Quantum free energy of three oscillators with biquadratic couplings at T = 1

With ħ and Boltzmann's constant 1, H = (p_x² + p_y² + p_z²)/2 + V on the whole of space, and V = (1/2)x² + (1/2)y² + 2z² + (1/4)x²y² + (1/4)y²z² + (1/4)x²z². Bound F = −T ln Z, where Z = tr e^(−H/T).

Bounds are rounded outwards (lower ones down, upper ones up), and the gaps between them come from the printed numbers.

Take a Gaussian state centred at 0 with covariances [5/7, 0, 0; 0, 5/7, 0; 0, 0, 2/7] in position and [6/5, 0, 0; 0, 6/5, 0; 0, 0, 7/5] in momentum. By Wick, ⟨x²y²⟩ = 25/49, ⟨x²z²⟩ = 10/49, ⟨y²z²⟩ = 10/49, ⟨x²⟩ = 5/7, ⟨y²⟩ = 5/7 and ⟨z²⟩ = 2/7, so ⟨H⟩ = 19/10 + 25/196 + 5/98 + 5/98 + 5/14 + 5/14 + 4/7 = 3347/980. The covariances' product has eigenvalues (n + ½)² = 2/5, 6/7, 6/7, and those Bose occupations give the entropy S = Σ[(n + 1)ln(n + 1) − n ln n] ≈ 2.14731. Any state has ⟨H⟩ − TS ≥ F (Gibbs–Bogoliubov), so F ≤ 1.2680.

Oscillator states |n,m,l⟩ of frequencies 5/4, 5/4 and 9/4 have ⟨H⟩ ≈ 0.16nm + 0.088889nl + 0.088889ml + 1.1494n + 1.1494m + 2.1028l + 2.1164, whose lowest values are 2.116, 3.266, 3.266, 4.219, 4.415, 4.415, 4.575. By Peierls's inequality their Boltzmann factors sum to at most Z, so all those with n, m, l ≤ 9 together give F ≤ 1.2608.

From below, V = (1/2)x² + (1/2)y² + 2z² + P with P = (1/4)(xy)² + (1/4)(yz)² + (1/4)(xz)² ≥ 0. Dropping P lowers every level, and leaves a harmonic well with floor 0 and ω² = 1, 1, 4. The floor plus Σ T ln(2 sinh(ω/2T)), about 0.0413 + 0.0413 + 0.8546, gives F ≥ 0.9372.

Now keep P, and let Π project on the harmonic well's states of few quanta. The levels of ΠHΠ bound F from above. Replacing P by the smaller PΠ(ΠPΠ)⁻¹ΠP (Bazley–Fox) bounds it from below, and changes only finitely many harmonic levels, so the rest sum exactly. Gaps are relative to the estimated mean energy above V's minimum, Δ ≈ 3.39.
quanta | states | F ≥ | F ≤ | gap/Δ | time
1 | 4 | 1.068 | 1.578 | 15% | <0.01 s
2 | 10 | 1.139 | 1.392 | 7.5% | <0.01 s
3 | 20 | 1.184 | 1.316 | 3.9% | 0.01 s
4 | 35 | 1.211 | 1.278 | 2.0% | 0.02 s
6 | 84 | 1.233 | 1.250 | 0.50% | 0.05 s
8 | 165 | 1.2390 | 1.2430 | 0.12% | 0.2 s
11 | 364 | 1.24068 | 1.24113 | 0.013% | 0.7 s
14 | 680 | 1.240862 | 1.240915 | 0.0016% | 3 s
With 10 states the first levels lie in [2.107, 2.110], [3.23, 3.32], [3.23, 3.32], [4.19, 4.26], [4.28, 4.38], [4.40, 4.64], [4.47, 4.76].

These are the bounds on F over a range of temperatures, with each simple method's parameters chosen anew.
T | harmonic: F ≥ | 680 states | Gaussian: F ≤ | Peierls: F ≤
2 | −2.649 | [−1.861, −1.838] | −1.740 | −1.769
1 | 0.937 | [1.240, 1.241] | 1.268 | 1.261
1/2 | 1.845 | [1.994, 1.995] | 2.003 | 2.005
1/4 | 1.990 | [2.102, 2.103] | 2.109 | 2.107